A moment bootstrap for the depleted Kondo model on the distorted diamond chain at n = 1

Spin-½ electrons move on an infinite one-dimensional lattice with sites A, B and C in each cell. Each site i of kind B or C also has a localized spin ½, labelled i′. Each cell's bonds, with the far end's cell offset in brackets, are of two types:
  α (strong sides): A–B, C–A(1), with t = 1
  β (weak sides): A–C, B–A(1), with t = 0.5
Coordination numbers are 4 for A, and 2 for B and C.

  H = −Σ_bonds t T_ij + Σ_sites J_K S_i·S_i′,

with T_ij = Σ_σ (c†_iσ c_jσ + h.c.), q_i = n_i − 1 and S_i the spin at i. Here J_K = 0 on A; J_K = 0.5 on B and C. There is n = 1 electron per site, and e is the ground-state energy per site. Which families of operators raise the lower bound on e most?

Bounds on e are rounded outwards (lower ones down, upper ones up). Gaps and percentages come from the rounded bounds.

For any operators O_a, the matrix ⟨O_a† O_b⟩ is positive semidefinite. The expectation values (moments) of a ground state averaged over the symmetries of H, particle–hole included, obey this. So the least energy of all symmetric moments that do, and that have the given density, is a lower bound, which a sum of squares certifies. Sites are named by position, so B1 is site B of cell 1. The equations of motion
  [c↑(A1), H] = −0.5 [c↑(B0) + c↑(C1)] − [c↑(C0) + c↑(B1)],
  [c↑(B0), H] = −c↑(A0) − 0.5 c↑(A1) + 0.25(S(B0′)·σ c(B0))↑
suggest which O to try, with σ the Pauli matrices.

Positive density matrices on single bonds, kept throughout, give e ≥ −2.00568. At that optimum the amplitudes g = ⟨c†_i↑ c_j↑⟩ around the unprimed orbital of site A have Σg² = 4 × 0.4985² ≈ 0.994, above Pauli's limit ⟨n↑⟩(1 − ⟨n↑⟩) = 0.500 × 0.500 ≈ 0.250. Operators are taken from windows: those of radius 0 to 3, counted in bonds, around the sites A0 C0 hold 2, 6, 9 and 12 sites. Taking as O every c_i and c†_i in the largest window gives −1.17200. That optimum has Σg² = 2 × 0.310² + 2 × 0.132² ≈ 0.227. The orbital is empty, spin up, spin down or doubly occupied with probabilities 0.118, 0.382, 0.382 and 0.118, for which Cauchy–Schwarz allows 0.382(√0.118 + √0.118)² ≈ 0.180, so no state has these moments. Adding b_iσ = (2n_i,−σ − 1)c_iσ and S_i′ c_i gives −1.11154. With windows of radius 0, 1, 2 and 3 this bound is −2.00568, −1.15757, −1.12007 and −1.11154.

Upper bounds come from trial states. Uncorrelated sites, filled at random so as to minimize just the on-site terms, have energy −0.25. A Fermi sea among frozen local spins (a net spin of 0.17 per site) gives e ≤ −1.04537. Matrix-product states of bond dimension 16, 40 and 100 give e ≤ −1.08848, −1.09586 and −1.09636, the last with Sᶻ = 1/2 per cell. A gap is the distance from a lower bound to −1.09636, relative to the energy −0.25 + 1.09636 = 0.84636 gained over the uncorrelated sites.

Each round now tries every remaining family and keeps the best. One-site operators fill the window of radius 2, and the others that of radius 1, which has 6 bonds. Here a pair i, j is a bond; a triple i, j, k is any three connected sites; l is two bonds from i. Adjoints and all spin components are included, and an index may be primed. The 3-site ρ is the density matrix of the sites C0 A1 B1, A0 B0 C0, A0 B0 A1, B0 A1 B1 and B0 A1 C1. A ground state also has ⟨[H, O]⟩ = 0, which is tried for number-conserving O of low degree whose equation needs no new moments. Trials above a size limit were skipped. Each entry is the rise of the rounded lower bound, in percent of the distance 0.01518 from −1.11154 to the upper bound, and 0 stands for anything under 0.05.
family | new moments at first | round 1 | round 2 | round 3 | round 4
{n_i, n_i², S_i S_i′, S_i, c†_i c_j} | 178 | 0 | 0 | 0.1 | 0
{c_i c_i, c_i c_j} | 35 | 0 | 0 | 0.1 | 0
q_i c_j | 90 | 0 | 0 | 0.1 | 0.2
S_i c_j | 218 | 0.3 | 0.7 | 1.5 | kept
c†_i c_j c_j | 87 | 0 | 0 | 0.2 | 0.2
S_i b_j | 182 | 0 | 0 | 0.2 | not tried
c†_i c_j c_k | 653 | 0 | 0 | not tried | not tried
c_i c_j c_k | 106 | 0 | 0 | 0 | 0
c†_i c_l | 63 | 0 | 0 | 0 | 0
c_i c_l | 40 | 0 | 0 | 0 | 0
q_i c_l | 97 | 0 | 0.2 | 0.2 | not tried
S_i c_l | 230 | 38.8 | kept | kept | kept
3-site ρ | 861 | 0 | 7.1 | kept | kept
⟨[H, O]⟩ = 0 | 0 | 0 | 0.1 | 0.3 | 0.6
Once S_i c_l is in, the gain from 3-site ρ grows from 0% to 7.1%. Once 3-site ρ is in, the gain from S_i c_j grows from 0.7% to 1.5%.

In the ladder each row adds to those above it. The last columns are some uncertified means at one optimum. Sums and limits use their unrounded values.
added | moments | largest matrix | seconds for this solve alone | lower bound | gap | S_i·S_i′ on B and C | T_ij on α | T_ij on β | Σg² | its Cauchy–Schwarz limit
bonds only | 25 | 5 | <0.1 | −2.00568 | 107% | −0.035 | 1.994 | 1.994 | 0.994 | 0.250
c_i | 31 | 12 | <0.1 | −1.17200 | 8.9% | −0.509 | 1.239 | 0.529 | 0.227 | 0.180
{b_i, S_i′ c_i} | 72 | 32 | <0.1 | −1.11154 | 1.8% | −0.342 | 1.290 | 0.412 | 0.229 | 0.250
S_i c_l | 302 | 58 | 0.1 | −1.10565 | 1.1% | −0.330 | 1.285 | 0.417 | 0.228 | 0.250
3-site ρ | 1131 | 58 | 1 | −1.10457 | 0.97% | −0.326 | 1.286 | 0.416 | 0.228 | 0.250
S_i c_j | 1405 | 76 | 3 | −1.10434 | 0.94% | −0.326 | 1.286 | 0.416 | 0.228 | 0.250
⟨[H, O]⟩ = 0 | 1405 | 76 | 4 | −1.10425 | 0.93% | −0.325 | 1.286 | 0.415 | 0.228 | 0.250
A spin with four neighbours has Σ_j S_i·S_j ≥ −1.5. In the row 'bonds only', the unprimed orbital of site A holds a spin with probability 0.502, which allows −0.753, yet the sum is −1.497. The later rows respect this to 0.01 on that orbital.

From the bound −1.10425 after round 4, leaving out c_i costs 0.05911; {b_i, S_i′ c_i} costs 0.03366; S_i c_l costs 0.00707; 3-site ρ costs 0.00126; S_i c_j costs 0.00028; ⟨[H, O]⟩ = 0 costs 0.00009.

The gap 0.00789 of the best bound splits among the terms of H by the difference of their uncertified means:
term | coefficient per site | mean in the bound | in the best trial state | part of the gap
S_i·S_i′ on B and C | 1/3 | −0.32478 | −0.31812 | 0.0022
T_ij on α bonds | −2/3 | 1.28641 | 1.30415 | −0.0118
T_ij on β bonds | −1/3 | 0.41514 | 0.36269 | 0.0175

Result: −1.10425 ≤ e ≤ −1.09636, a gap of 0.93%. The best mean-field energy found, −1.04537, is too high by 0.05099 to 0.05888.